Lower bounds from smaller clusters, for charges (−1, +2, −1, −1) of masses (3, 1.5, 1, 1) in a plane

Four point charges move in a continuous plane, with H = Σ pᵢ²/2mᵢ + Σᵢ<ⱼ qᵢqⱼ/rᵢⱼ and ħ = 1. Particles 1 to 4 have charges −1, +2, −1, −1 and masses 3, 1.5, 1, 1. E is the bottom of the spectrum, at zero total momentum, with identical particles symmetric in space. Labels such as 12 name groups of particles. Bound E by splitting H.

Bounds are rounded outwards (lower ones down, upper ones up). Gaps, and percentages of them, come from the printed numbers.

If H is split into pieces, E is at least the sum of their ground energies. An attraction −g/r with kinetic energy νk²/2, where the momentum k is conjugate to the separation, has the ground energy −2g²/ν. An isolated pair has ν = 1/mᵢ + 1/mⱼ:
attracting pairs | g | ν | energy alone
12 | 2 | 1 | −8
23, 24 | 2 | 5/3 | −4.8

Drop the repulsions (13, 14, 34) and divide each particle's kinetic energy equally among its attractions. Rounded down, the pairs get ν₁₂ = 5/9; ν₂₃ = ν₂₄ = 11/9, so E ≥ −2[4/(5/9) + 2 × 4/(11/9)] ≥ −27.491. Better, particle 2 gives all to 12. Then ν₁₂ = ν₂₃ = ν₂₄ = 1, and E ≥ −2[3 × 4/1] = −24.000.

At zero total momentum p₁ can be eliminated, and any combination Σcₙpₙ with cⱼ − cᵢ = 1 (and c₁ = 0) is conjugate to the separation of i and j. A semidefinite program picks
k₁₂ = p₂ + 0.583p₃ + 0.583p₄, ν₁₂ = 0.92
k₂₃ = −0.165p₂ + 0.835p₃ + 0.008p₄, ν₂₃ = 1.462
k₂₄ = −0.165p₂ + 0.008p₃ + 0.835p₄, ν₂₄ = 1.462
To three decimals, Σνk² is p₂² + 1.332p₃² + 1.332p₄² + 0.666p₂·p₃ + 0.666p₂·p₄ + 0.664p₃·p₄, and twice the kinetic energy is p₂² + 1.333p₃² + 1.333p₄² + 0.667p₂·p₃ + 0.667p₂·p₄ + 0.667p₃·p₄. Unrounded, the latter minus the former is positive semidefinite. So E ≥ −2[4/0.92 + 2 × 4/1.462] ≥ −19.640.

A triple can also keep part of a repulsion. Each takes a positive part of the kinetic form, which fixes its three ν (rounded here, with their shares of the isolated values; the rest of each is spent in triples that lack that pair). Its energy is at least inf (hφ)/φ for its Hamiltonian h and any φ > 0 (Barta). Here log φ is a polynomial of 255 terms in compactified distances, and Bernstein expansions verify the infimum. With optimized shares:
123 (and likewise 124): potential −1/r₁₂ − 1.14/r₂₃ + 1/r₁₃, with ν₁₂ = 0.4966 (50%), ν₂₃ = 0.8494 (51%), ν₁₃ = 0.4536 (34%). Its pair 12 alone would have −4.027, and the triple is above −4.3924.
234: potential −0.86/r₂₃ − 0.86/r₂₄ + 1/r₃₄, with ν₂₃ = 0.7665 (46%), ν₂₄ = 0.7665 (46%), ν₃₄ = 0.8096 (40%). Its pair 23 alone would have −1.930, and the triple is above −2.0156.
So E ≥ −2 × 4.3924 − 2.0156 ≥ −10.801.

From above, 200 correlated Gaussians give E ≤ −10.271, in ball arithmetic. Relative to that energy:
pieces | E ≥ | gap | seconds
pairs, equal shares | −27.491 | 168% | –
pairs, tuned shares | −24.000 | 134% | –
pairs, mixed momenta | −19.640 | 91% | 0.02
triples | −10.801 | 5.2% | 110
Thus −10.801 ≤ E ≤ −10.271, from the row for triples. Triples close 94% of the gap that pairs leave.

The rest is uncertified. The triples' own trial energies add up to −10.696, so up to about 20% of their gap comes from bounding them, and the rest from the splitting. With the repulsions dropped, the best triples would give about −19.3. In the Gaussian state the repulsion is 4.20 (13, 14) and 1.20 (34), or 58% of the pairs' gap of 9.369. Each triple's mean in that state exceeds its bound. The last column is the loss, relative to |E|, of the best splitting without that triple and its copies.
triple | mean | excess, over all copies | loss without it
123 (×2) | −4.2096 | 0.3656 | 57%
234 | −1.8525 | 0.1631 | 15%

The relaxations' optimal ⟨1/r⟩, beside the Gaussian state's:
pairs | coupling | pairs' optimum | triples' optimum | Gaussians
12 | −2 | 8.70 | 7.3 | 7.51
13, 14 | +1 | dropped | 1.9 | 2.10
23, 24 | −2 | 5.47 | 2.9 | 2.73
34 | +1 | dropped | 1.0 | 1.20